The C1–C3 spin correlation in 4-borylphenol from density matrices under an energy cap

4-Borylphenol, C₆H₇BO, is the planar ring C(OH)–CH–CH–C(BH₂)–CH–CH, numbered 1 to 6 in that order, with O7 on C1 and B8 on C4. The ring atoms lie on a circle in the yz plane, with z pointing from its centre to C1 and numbers increasing from +z towards +y, and outside bonds are radial (120° angles within substituents, O–H turned towards the next ring atom). It has C1–C2 = 1.41, C2–C3 = 1.39, C3–C4 = 1.42, C4–C5 = 1.42, C5–C6 = 1.39, C6–C1 = 1.40, C1–O7 = 1.34, C4–B8 = 1.54, O–H = 0.97, C–H = 1.09 and B–H = 1.19 Å. Ĥ is the Coulomb Hamiltonian of 8 π electrons (48 more are frozen) in 8 orbitals: π₁² π₂² π₃² π₄² of Hartree–Fock (RHF) in cc-pVDZ, and the 4 virtual π combinations closest to the STO-3G space. Its rounded integrals define a finite-basis problem, not the continuum one. Energies are in mEh, with totals counted from E(RHF) = −330.844 Eh. The Fock levels are π₁ −601 (66% on O7), π₂ −481 (20% on C4), π₃ −347 (28% on C2), π₄ −318 (32% on C4), π₅ 159 (46% on B8), π₆ 237 (28% on C3), π₇ 316 (39% on B8) and π₈ 476 (24% on C4). Percentages are uncertified weights of orbitals on atoms and, below, of vectors in excitations i → a of the RHF determinant (only the largest are listed).

ψ is the lowest of 1764 ¹A′ states (in Cs), and A is the C1–C3 spin correlation, the scalar product of the π spins on the two atoms. Operators are projected on these states. Atomic orbitals are the valence STO-3G functions, projected on the active orbitals and Löwdin-orthogonalized. Enclose ⟨A⟩ in ψ by semidefinite programs over the 1108 elements of the one- and two-electron density matrices, given the electron number N, the spin S and an upper bound U on the energy. Bounds are rounded outwards. Widths are taken from the printed bounds; other table entries, intermediate steps and diagnostics use unrounded values.

On the ¹A′ states, verified factorizations give A₋ = −0.75 ≤ A ≤ A₊ = 0.25. Every state has ⟨O†O⟩ ≥ 0 for O ~ aa (D), a†a† (Q) and a†a (G), and ⟨O†O + OO†⟩ ≥ 0 for aaa (T1). For O ~ a†a that keep its spin and spatial symmetry, the eigenstate ψ also obeys 28 Brillouin equations ⟨[Ĥ, O]⟩ = 0 (B) and, being the lowest, stability, ⟨[O†, [Ĥ, O]]⟩ ≥ 0 (St). So ⟨A⟩ lies between the extremes of A over all density matrices that pass these tests and have ⟨Ĥ⟩ ≤ U; no gap is needed. With U = −62.91, from full CI, verified dual solutions give these intervals, whose widths are in units of 0.0401, the distance from RHF's −0.0011 to the uncertified true 0.0390:
conditions | largest block | seconds | energy ≥ | ⟨A⟩ | width
D and occupations ≤ 2 | 36 | 2.9 | −2170 | [−3.76, 2.26] | 150
DQ | 36 | 3.9 | −489 | [−1.88, 1.13] | 75
DQG | 64 | 12 | −75 | [−0.05, 0.10] | 3.7
DQG + B | 64 | 12 | −75 | [−0.05, 0.09] | 3.5
DQG + T1 | 168 | 43 | −65.7 | [0.004, 0.067] | 1.6
DQG + T1 + B | 168 | 42 | −65.7 | [0.006, 0.066] | 1.5

B removes 6.7% of the DQG width. It cannot raise the energy bound, since the relaxed set is closed under orbital rotations. T1 takes the distance from that bound to U from 12.09 to 2.79, for which a square-root law predicts a width of 0.15×√(2.79/12.09) ≈ 0.072; it is 0.063. Keeping occupations between 0 and 2, DQG + B gives [−0.11, 0.11] without D, [−0.09, 0.11] without Q and [−1.88, 1.13] without G.

On states of this N and S, with the squares O†O sorted by O's spin, the DQG certificates read, with rounded multipliers, A + 0.05 ⪰ 0.00406(U − Ĥ) + squares, whose mean in ψ includes 35% from singlet G, 34% from triplet G and 13% from singlet D; and 0.10 − A ⪰ 0.00225(U − Ĥ) + squares, whose mean in ψ includes 49% from singlet G, 23% from triplet G and 13% from singlet D. DQG's extreme one-electron density matrices (uncertified) differ most in:
element | at the minimum | in ψ | at the maximum
π₄–π₅ | 0.001 | 0.033 | 0.050
π₄ | 1.926 | 1.934 | 1.881
π₂–π₆ | 0.024 | 0.001 | −0.012
π₃ | 1.921 | 1.928 | 1.890
The minimum has |⟨[Ĥ, O]⟩| = 14 for the rotation of π₁ into π₆, and a violated doublet T1 condition, led by a(π₃) a(π₃) a(π₆). The maximum has |⟨[Ĥ, O]⟩| = 13 for the rotation of π₄ into π₅, and a violated doublet T1 condition, led by a(π₃) a(π₃) a(π₆).

Looser caps give these intervals, beside the extremes over genuine states under the same cap:
cap U | all ¹A′ states (uncertified) | DQG | DQG + B | DQG + B + St
none | – | [A₋, A₊] | [A₋, A₊] | [A₋, A₊]
0 (RHF) | [−0.14, 0.15] | [−0.23, 0.17] | [−0.22, 0.16] | [−0.22, 0.16]
−59.1 (CISD) | [0.003, 0.070] | [−0.07, 0.10] | [−0.06, 0.10] | [−0.06, 0.10]
−62.91 (full CI) | [0.0376, 0.0404] | [−0.05, 0.10] | [−0.05, 0.09] | [−0.05, 0.09]

The RHF value, −0.0011, is first excluded by DQG + T1, and DQG + T1 + B proves that correlation in this space raises ⟨A⟩ by 0.007 to 0.068. ⟨A⟩ is positive, as DQG + T1 is the first to prove; RHF has it wrong.